Order of two Bloch levels at A in a hexagonal lattice with space group P6₃/mcm

A particle in the infinite continuum has H = −∇² + V, with

V = 0.8 C₁ + C₂
C₁ = [cos x + cos y + cos(x − y)] cos 2z
C₂ = [sin(2x − y) − sin(x − 2y) − sin(x + y)] sin z

The coordinates are the phases bᵢ·r of the cell's reciprocal basis, so ∇² = ∂x² + ∂x∂y + ∂y² + 0.5∂z², with energies in units of ħ²b₁²/2m. Reciprocal vectors G = (h, j, l) have integer entries, and |G|² = h² + hj + j² + 0.5l².

At Bloch vector k = (0, 0, 1/2), sector A is even under (x, y, z) → (x − y, x, −z), and odd under (y, x, z). Sector B is even under (−x, −x + y, z) and (y, x, −z + π). Bound their lowest levels, E_A and E_B, and Δ = E_B − E_A.

Bounds are rounded outwards (lower ones down, upper ones up), and each term in a sum's upper bound is rounded up. Percentages, and bounds on Δ for this V, come from the printed numbers.

Term by term V ≥ −(0.8×3 + 1×3) = −5.4, and subdividing the cell proves V ≥ v = −2.84.

Sector A has symmetrized waves of kinetic energy 1.125, 2.125, 4.125, …, of which nine are needed.

function | kinetic energy t | mean square
f₁ = [sin x − sin y − sin(x − y)] sin(z/2) | 1.125 | 3/4
f₂ = [sin x − sin y − sin(x − y)] sin(3z/2) | 2.125 | 3/4
f₃ = [sin x − sin y − sin(x − y)] sin(5z/2) | 4.125 | 3/4
f₄ = [sin 2x − sin 2y − sin(2x − 2y)] sin(3z/2) | 5.125 | 3/4
f₅ = cos(3x − 2y + z/2) − cos(3x − y + z/2) − cos(2x − 3y − z/2) + cos(2x + y − z/2) + cos(x − 3y − z/2) − cos(x + 2y − z/2) | 7.125 | 3
f₆ = cos(3x − 2y − z/2) − cos(3x − y − z/2) − cos(2x − 3y + z/2) + cos(2x + y + z/2) + cos(x − 3y + z/2) − cos(x + 2y + z/2) | 7.125 | 3
f₇ = [sin 2x − sin 2y − sin(2x − 2y)] sin(5z/2) | 7.125 | 3/4
f₈ = cos(3x − 2y + 3z/2) − cos(3x − y + 3z/2) − cos(2x − 3y − 3z/2) + cos(2x + y − 3z/2) + cos(x − 3y − 3z/2) − cos(x + 2y − 3z/2) | 8.125 | 3
f₉ = cos(3x − 2y − 3z/2) − cos(3x − y − 3z/2) − cos(2x − 3y + 3z/2) + cos(2x + y + 3z/2) + cos(x − 3y + 3z/2) − cos(x + 2y + 3z/2) | 8.125 | 3

C₁f₁ = (1/2) f₂ − (1/2) f₃ − (1/4) f₄ + (1/4) f₇
C₂f₁ = (1/8) f₅ + (1/8) f₆ − (1/8) f₈ − (1/8) f₉
Vf₁ = 0.4 f₂ − 0.4 f₃ − 0.2 f₄ + 0.125 f₅ + 0.125 f₆ + 0.2 f₇ − 0.125 f₈ − 0.125 f₉

So f₁ has energy θ = 1.125, and squared couplings (after normalization) w₂ = 0.4² = 0.16, w₃ = 0.4² = 0.16, w₄ = 0.2² = 0.04, w₅ = 0.125²×4 = 0.0625, w₆ = 0.125²×4 = 0.0625, w₇ = 0.2² = 0.04, w₈ = 0.125²×4 = 0.0625 and w₉ = 0.125²×4 = 0.0625. Orthogonal to f₁, H ≥ t + v ≥ 2.125 − 2.84 = −0.715. By the Schur complement, any E below −0.715 with Σ w/(t + v − E) ≤ θ − E is a lower bound. At E = −0.81 the sum is 0.16/0.095 + 0.16/2.095 + 0.04/3.095 + 0.165/5.095 + 0.125/6.095 ≤ 1.685 + 0.077 + 0.013 + 0.033 + 0.021 = 1.829, and θ − E = 1.935, so E_A ≥ −0.81. Temple's inequality gives nothing from f₁, since −0.715, the bound on the sector's second level, doesn't exceed θ. V averages 0 in f₂, so f₁ + u f₂ has energy (1.125 + 0.8 u + 2.125 u²)/(1 + u²), and u = −0.35 gives E_A ≤ 0.99.

Sector B starts at t = 0.125, 1.125, 1.125, …, of which seven are needed.

function | t | mean square
g₁ = cos(z/2) + sin(z/2) | 0.125 | 1
g₂ = cos x cos(3z/2) − cos x sin(3z/2) + cos y cos(3z/2) − cos y sin(3z/2) + cos(x − y) cos(3z/2) − cos(x − y) sin(3z/2) | 2.125 | 3/2
g₃ = cos(2x − y + z/2) − sin(2x − y − z/2) + sin(x − 2y + z/2) + cos(x − 2y − z/2) + sin(x + y + z/2) + cos(x + y − z/2) | 3.125 | 3
g₄ = sin(2x − y + z/2) + cos(2x − y − z/2) + cos(x − 2y + z/2) − sin(x − 2y − z/2) + cos(x + y + z/2) − sin(x + y − z/2) | 3.125 | 3
g₅ = cos(2x − y + 3z/2) + sin(2x − y − 3z/2) − sin(x − 2y + 3z/2) + cos(x − 2y − 3z/2) − sin(x + y + 3z/2) + cos(x + y − 3z/2) | 4.125 | 3
g₆ = sin(2x − y + 3z/2) − cos(2x − y − 3z/2) − cos(x − 2y + 3z/2) − sin(x − 2y − 3z/2) − cos(x + y + 3z/2) − sin(x + y − 3z/2) | 4.125 | 3
g₇ = cos x cos(5z/2) + cos x sin(5z/2) + cos y cos(5z/2) + cos y sin(5z/2) + cos(x − y) cos(5z/2) + cos(x − y) sin(5z/2) | 4.125 | 3/2

C₁g₁ = (1/2) g₂ + (1/2) g₇
C₂g₁ = −(1/4) g₃ + (1/4) g₄ − (1/4) g₅ − (1/4) g₆
Vg₁ = 0.4 g₂ − 0.25 g₃ + 0.25 g₄ − 0.25 g₅ − 0.25 g₆ + 0.4 g₇

Here θ = 0.125, and w₂ = 0.4²×(3/2) = 0.24, w₃ = 0.25²×3 = 0.1875, w₄ = 0.25²×3 = 0.1875, w₅ = 0.25²×3 = 0.1875, w₆ = 0.25²×3 = 0.1875 and w₇ = 0.4²×(3/2) = 0.24. E must stay below 1.125 − 2.84 = −1.715. At E = −1.72 the sum is 0.24/1.005 + 0.375/2.005 + 0.615/3.005 ≤ 0.239 + 0.188 + 0.205 = 0.632, and θ − E = 1.845, so E_B ≥ −1.72. Temple fails, as −1.715 ≤ θ. V averages 0 in g₂, so g₁ + u g₂ has energy (0.125 + 1.2 u + 3.1875 u²)/(1 + 1.5 u²), and u = −0.19 gives E_B ≤ 0.02.

So far −2.71 ≤ Δ ≤ 0.83, which leaves the order open. Now let P project on a sector's n functions of least kinetic energy, listed above or not. Ritz's upper bound ignores the rest. Schur's lower bound keeps the couplings to them, but lowers V to −2.84 among them. Aronszajn's lowers W = V + 2.84 ≥ 0 to WP(PWP)⁻¹PW, and also bounds the second level, which Temple's inequality needs.

sector | n | Ritz (upper) | Schur | Aronszajn | Temple | (upper − best lower)/splitting | time
A | 1 | 1.13 | −0.81 | −0.75 | no bound | 157% | 3 ms
A | 4 | 0.938 | 0.862 | 0.865 | 0.728 | 6.1% | 3 ms
A | 9 | 0.912 | 0.890 | 0.890 | 0.829 | 1.8% | 3 ms
A | 22 | 0.89848 | 0.89818 | 0.89819 | 0.89553 | 0.024% | 4 ms
A | 52 | 0.8982403 | 0.8982383 | 0.8982383 | 0.8982065 | 0.00017% | 8 ms
B | 1 | 0.13 | −1.72 | −1.72 | no bound | 155% | 5 ms
B | 3 | 0.13 | −1.18 | −0.96 | no bound | 91% | 4 ms
B | 7 | −0.12 | −0.52 | −0.45 | −1.89 | 28% | 6 ms
B | 19 | −0.282 | −0.301 | −0.300 | −0.474 | 1.5% | 7 ms
B | 44 | −0.29521 | −0.29555 | −0.29554 | −0.30200 | 0.028% | 11 ms
B | 100 | −0.2954960 | −0.2954973 | −0.2954973 | −0.2955425 | 0.00011% | 27 ms

Hence −1.1937376 ≤ Δ ≤ −1.1937343, and B is lower. Among all the levels at this k (uncertified), E_A is shared by bands 9 and 10 and E_B is shared by bands 1 and 2.

First-order perturbation theory gives Δ = −1. Second order gives 1.125 − 0.16/1 − 0.16/3 − 0.04/4 − 0.165/6 − 0.125/7 ≈ 0.856 for A, which is provably too low, by about 3.5% of |Δ|. For B it gives 0.125 − 0.24/2 − 0.375/3 − 0.615/4 ≈ −0.274, which is provably too high, by about 1.8% of |Δ|.

By Hellmann–Feynman, ⟨C⟩ is a level's slope in that term's amplitude. Every term has mean 0 in f₁ and g₁. The means in the converged states are uncertified, and the last column is proved.

term | mean in state A | in state B | Δ without the term
C₁ | −0.45 | −0.53 | [−1.21, −1.20]
C₂ | −0.04 | −0.46 | [−1.01, −1.00]